The equation of state of the site-dependent Hubbard model on the dimerized chain

Spin-½ electrons move on an infinite one-dimensional lattice with sites A and B in each cell. Each cell's bonds, with the far end's cell offset in brackets, are of two types:
  α (strong): A–B, with t = 1
  β (weak): B–A(1), with t = 0.7
Each site has two bonds.

  H = −Σ_bonds t T_ij + Σ_sites U d_i,

with T_ij = Σ_σ (c†_iσ c_jσ + h.c.), n_i = n_i↑ + n_i↓ and d_i = n_i↑ n_i↓. Here U = −4 on A; U = 8 on B. Let e(n) be the ground-state energy per site at n electrons per site. What do bounds on it prove about the chemical potential, the charge gap at n = 1/2 and phase separation?

Bounds are rounded outwards (lower ones down, upper ones up), and the lines' intercepts down; a tiny safety margin can shift even round values. Percentages come from the printed numbers.

Lower bounds come from Anderson's argument. In a symmetry-averaged state equivalent terms have equal means, so one cell of H − μ Σ n_i has the same mean as any cluster operator h with the same total coefficient for each type of term. That mean is at least the lowest level of h over all particle numbers. The coefficients are optimized on the sites A0 B0 A1 B1, and then on A0 B0 A1 B1 A2 B2 A3, there with T_ij and S_i·S_j allowed on further pairs (S_i the spin at i), in 3 s a point. Sites are named by position, so B1 is site B of cell 1. Upper bounds are from matrix-product states of bond dimension up to 56. The gap between the two is given relative to the energy that the upper bound gains over uncorrelated sites, filled at random so as to minimize just the on-site terms.

At n = 1/2, with sites numbered from 1 as listed, the coefficients on four sites, at μ = −2.39, round to
  h = −0.54 T_12 − 0.46 T_34 − 0.7 T_23 − 0.63 d_1 − 3.37 d_3 + 4.86 d_2 + 3.14 d_4 + 0.44 n_1 + 1.95 n_3 + 2.11 n_2 + 0.28 n_4.
With 0, 1, 2, … electrons the lowest levels are about 0.000, 0.12, −0.036, 0.12, 0.06, 0.54, 3.02, 6.49, 13.56. The proved minimum gives e ≥ [−0.0359 − 2.39]/2 ≥ −1.2130. A separate certificate, not shown, has less rounded coefficients, and its own minimum over all particle numbers gives −1.2128.

The table's other lower bounds, including all those on 7 sites, come from separate certificates that are not shown. Unless stated otherwise, what follows uses the better lower bound in each row. Each certificate holds at every density, as a line of slope μ below e(n).
n | lower bound, 4 sites | lower bound, 7 sites | upper bound | uncorrelated sites | gap | the better bound's line
1/4 | −0.6066 | −0.5971 | −0.5954 | −0.5000 | 1.8% | −0.0001 − 2.388n
1/2 | −1.2128 | −1.1875 | −1.1848 | −1.0000 | 1.5% | −0.0145 − 2.346n
3/4 | −1.7814 | −1.7629 | −1.7612 | −1.5000 | 0.65% | −0.0492 − 2.285n
1 | −2.3427 | −2.3323 | −2.3320 | −2.0000 | 0.090% | −0.4933 − 1.839n
5/4 | −2.2773 | −2.2480 | −2.2413 | −2.0000 | 2.8% | −2.9468 + 0.559n
3/2 | −2.0638 | −2.0624 | −2.0622 | −2.0000 | 0.32% | −9.6494 + 5.058n
7/4 | −0.0591 | −0.0512 | −0.0489 | 0 | 4.7% | −14.2752 + 8.128n
Exactly, e(0) = 0 and e(2) = 2.

Since e is convex, its slopes on either side of n lie between those of any chords to a lower and a higher density. The best chords give:
  n = 1/4: μ ≥ (−0.5971 − 0)/0.25 ≥ −2.39 and μ ≤ (−1.1848 + 0.5971)/0.25 ≤ −2.35
  n = 1/2: μ ≥ (−1.1875 + 0.5954)/0.25 ≥ −2.37 and μ ≤ (−1.7612 + 1.1875)/0.25 ≤ −2.29
  n = 3/4: μ ≥ (−1.7629 + 1.1848)/0.25 ≥ −2.32 and μ ≤ (−2.3320 + 1.7629)/0.25 ≤ −2.27
  n = 1: μ ≥ (−2.3323 + 1.7612)/0.25 ≥ −2.29 and μ ≤ (−2.2413 + 2.3323)/0.25 ≤ 0.37
  n = 5/4: μ ≥ (−2.2480 + 2.3320)/0.25 ≥ 0.33 and μ ≤ (−2.0622 + 2.2480)/0.25 ≤ 0.75
  n = 3/2: μ ≥ (−2.0624 + 2.2413)/0.25 ≥ 0.71 and μ ≤ (−0.0489 + 2.0624)/0.25 ≤ 8.06
  n = 7/4: μ ≥ (−0.0512 + 2.0622)/0.25 ≥ 8.04 and μ ≤ (2 + 0.0512)/0.25 ≤ 8.21
The charge gap at n = 1/2, the jump of the slope, is at most −2.29 + 2.37 = 0.08. Chords cannot show that it is positive.

If two densities coexist, e is linear between them. That rules out these pairs, and any that enclose them:
  0 and 1/2: mixed with weights 1/2 and 1/2, they have energy at least −0.5938, but e(1/4) ≤ −0.5954;
  1/4 and 3/4: mixed with weights 1/2 and 1/2, they have energy at least −1.1800, but e(1/2) ≤ −1.1848;
  1/2 and 1: mixed with weights 1/2 and 1/2, they have energy at least −1.7599, but e(3/4) ≤ −1.7612;
  3/4 and 5/4: mixed with weights 1/2 and 1/2, they have energy at least −2.0055, but e(1) ≤ −2.3320;
  1 and 3/2: mixed with weights 1/2 and 1/2, they have energy at least −2.1974, but e(5/4) ≤ −2.2413;
  5/4 and 7/4: mixed with weights 1/2 and 1/2, they have energy at least −1.1496, but e(3/2) ≤ −2.0622;
  3/2 and 2: mixed with weights 1/2 and 1/2, they have energy at least −0.0312, but e(7/4) ≤ −0.0489.

At a given μ the density minimizes e − μn. A line a + sn and a trial value Φ of e − μn then require a + (s − μ)n ≤ Φ.
  At μ = −0.5 the state with n = 1 reaches −1.8320, so n ≥ (−1.8320 + 0.4933)/(−1.839 + 0.5) ≥ 0.99 and n ≤ (−1.8320 + 2.9468)/(0.559 + 0.5) ≤ 1.06.
  At μ = 2 the state with n = 3/2 reaches −5.0622, so n ≥ (−5.0622 + 2.9468)/(0.559 − 2) ≥ 1.46 and n ≤ (−5.0622 + 9.6494)/(5.058 − 2) ≤ 1.51.
  At μ = 4 the state with n = 3/2 reaches −8.0622, so n ≥ (−8.0622 + 2.9468)/(0.559 − 4) ≥ 1.48 and n ≤ (−8.0622 + 9.6494)/(5.058 − 4) ≤ 1.51.
  At μ = 6 the state with n = 3/2 reaches −11.0622, so n ≥ (−11.0622 + 9.6494)/(5.058 − 6) ≥ 1.49 and n ≤ (−11.0622 + 14.2752)/(8.128 − 6) ≤ 1.51.